Sums of squares for a spin-½ chain with XXZ, ZXX, XX and ZZ terms

Each site n ∈ ℤ has a spin ½, with Pauli matrices Xₙ, Yₙ, Zₙ, and

H = Σₙ [XₙXₙ₊₁Zₙ₊₂ + ZₙXₙ₊₁Xₙ₊₂ + 0.25 XₙXₙ₊₁ + 0.5 ZₙZₙ₊₁].

Bound the ground-state energy per site, e, by writing H as a constant plus squares.

Bounds are rounded outwards (lower ones down, upper ones up), but values after ≈ are rounded to the nearest. Gaps come from the printed numbers.

Term by term, e ≥ −2.75. Anticommuting terms do better, with a term shared among its translates where that helps: (0.5X₁X₂Z₃ + 0.5Z₂Z₃ + 0.5X₃X₄Z₅)² = 0.75 and (0.5Z₁X₂X₃ + 0.25X₁X₂ + 0.5Z₂X₃X₄)² = 0.5625, so e ≥ −√0.75 − 0.75 ≥ −1.617.

A square A†A has a nonnegative mean, and a Pauli string's lies in [−1, 1]. Write ≃ for equality once summed over translates.
A = 5 + 3Z₁X₂X₃ + 3Z₂X₃X₄ + 3Z₃X₄X₅ has A†A = 52 + 30Z₁X₂X₃ + 30Z₂X₃X₄ + 30Z₃X₄X₅ ≃ 52 + 90Z₁X₂X₃.
B = 10 − Z₃ + 5Z₂Z₃ + 3X₃X₄ + 5X₁X₂Z₃ + 5X₃X₄Z₅ has B†B = 185 − 10Z₂ − 20Z₃ + 30Z₅ − 10X₁X₂ + 100Z₂Z₃ + 60X₃X₄ + 100X₁X₂Z₃ + 100X₃X₄Z₅ ≃ 185 + 50X₁X₂ + 100Z₁Z₂ + 200X₁X₂Z₃.
The summand of H is then ≃ 0.0111 A†A + 0.005 B†B − 1.5022 + 0.001 Z₁X₂X₃, so e ≥ −1.5022 − 0.001 = −1.5032.

A better choice:
C = 4 + iY₁X₂ + X₂X₃ − iY₂X₃ + Z₃Z₄ + 2Z₁X₂X₃ + 2Z₂X₃X₄ + 2Z₃X₄X₅ has C†C = 32 + 4Z₁ + 2Z₂ + 4Z₁Z₂ + 8X₂X₃ + 8Z₃Z₄ + 4X₁X₃ − 4X₂X₄ + 16Z₁X₂X₃ + 2Y₂Y₃Z₄ + 16Z₂X₃X₄ − 4Z₂Y₃Y₄ + 16Z₃X₄X₅ − 4Y₁Y₂X₃X₄ + 4Y₂Y₃X₄X₅ ≃ 32 + 6Z₁ + 8X₁X₂ + 12Z₁Z₂ + 2Y₁Y₂Z₃ + 48Z₁X₂X₃ − 4Z₁Y₂Y₃.
D = 4 − Z₃ + Z₂Z₃ + X₃X₄ + 2X₁X₂Z₃ + 2X₂X₃Z₄ + 2X₃X₄Z₅ has D†D = 31 − 2Z₂ − 8Z₃ + 4Z₅ − 4X₁X₂ + 8Z₂Z₃ + 8X₃X₄ + 16X₁X₂Z₃ + 16X₂X₃Z₄ − 4Y₂Y₃Z₄ + 16X₃X₄Z₅ ≃ 31 − 6Z₁ + 4X₁X₂ + 8Z₁Z₂ + 48X₁X₂Z₃ − 4Y₁Y₂Z₃.
E = 1 + Z₁Z₂ − iX₂Y₃ + X₂X₃Z₄ has E†E = 4 + 2Z₁Z₂ + 2Z₃Z₄ + 2Z₁Y₂Y₃ + 2X₂X₃Z₄ ≃ 4 + 4Z₁Z₂ + 2X₁X₂Z₃ + 2Z₁Y₂Y₃.
The summand of H is then ≃ (1/48) C†C + (7/352) D†D + (1/44) E†E − 1451/1056 − (1/176) Z₁ + (1/264) X₁X₂ + (5/132) Y₁Y₂Z₃ + (5/132) Z₁Y₂Y₃, so e ≥ −1451/1056 − 1/176 − 1/264 − 5/132 − 5/132 = −1541/1056 ≈ −1.4593.

Matrix-product states of bond dimension χ give e ≤ −1.100 (χ = 2), −1.183 (χ = 4), −1.203 (χ = 8) and −1.206 (χ = 16 to 32). From its unrounded means, the best has ⟨C†C⟩ = 4.48, ⟨D†D⟩ = 3.79 and ⟨E†E⟩ = 1.07. With their weights these contribute 0.093 + 0.075 + 0.024 = 0.192 to its excess of about 0.253 over −1541/1056, and the leftover strings the rest. The best product state found has −0.884, which puts the correlation energy at about 0.322. Gaps to −1.206 below are fractions of that.

A semidefinite program finds the best squares built from all strings, of limited length, in a window of sites, with leftover terms of H bounded by their size:

most factors | most sites spanned | window | strings | e ≥ | gap | time
1 | 1 | 4 | 13 | −2.75 | 480% | 0.01 s
1 | 1 | 12 | 37 | −2.75 | 480% | 0.02 s
2 | 2 | 4 | 40 | −1.615 | 127% | 0.02 s
2 | 2 | 10 | 112 | −1.590 | 119% | 0.1 s
2 | 3 | 6 | 100 | −1.419 | 66% | 0.08 s
3 | 3 | 4 | 112 | −1.542 | 104% | 0.06 s
3 | 3 | 6 | 208 | −1.311 | 33% | 0.5 s
2 | 3 | 10 | 184 | −1.401 | 61% | 0.4 s
3 | 3 | 8 | 304 | −1.284 | 24% | 3 s
3 | 4 | 6 | 397 | −1.305 | 31% | 2 s

So −1.284 ≤ e ≤ −1.206. The lower bound comes from the row (3, 3, 8), by a separate certificate that is not printed.

uncertified mean | best row's optimum | trial state
XₙXₙ₊₁Zₙ₊₂ | −0.521 | −0.471
ZₙXₙ₊₁Xₙ₊₂ | −0.521 | −0.471
XₙXₙ₊₁ | −0.265 | −0.360
ZₙZₙ₊₁ | −0.351 | −0.349
Zₙ | 0.183 | 0.260
YₙYₙ₊₁Zₙ₊₂ | −0.279 | −0.299
ZₙYₙ₊₁Yₙ₊₂ | −0.279 | −0.299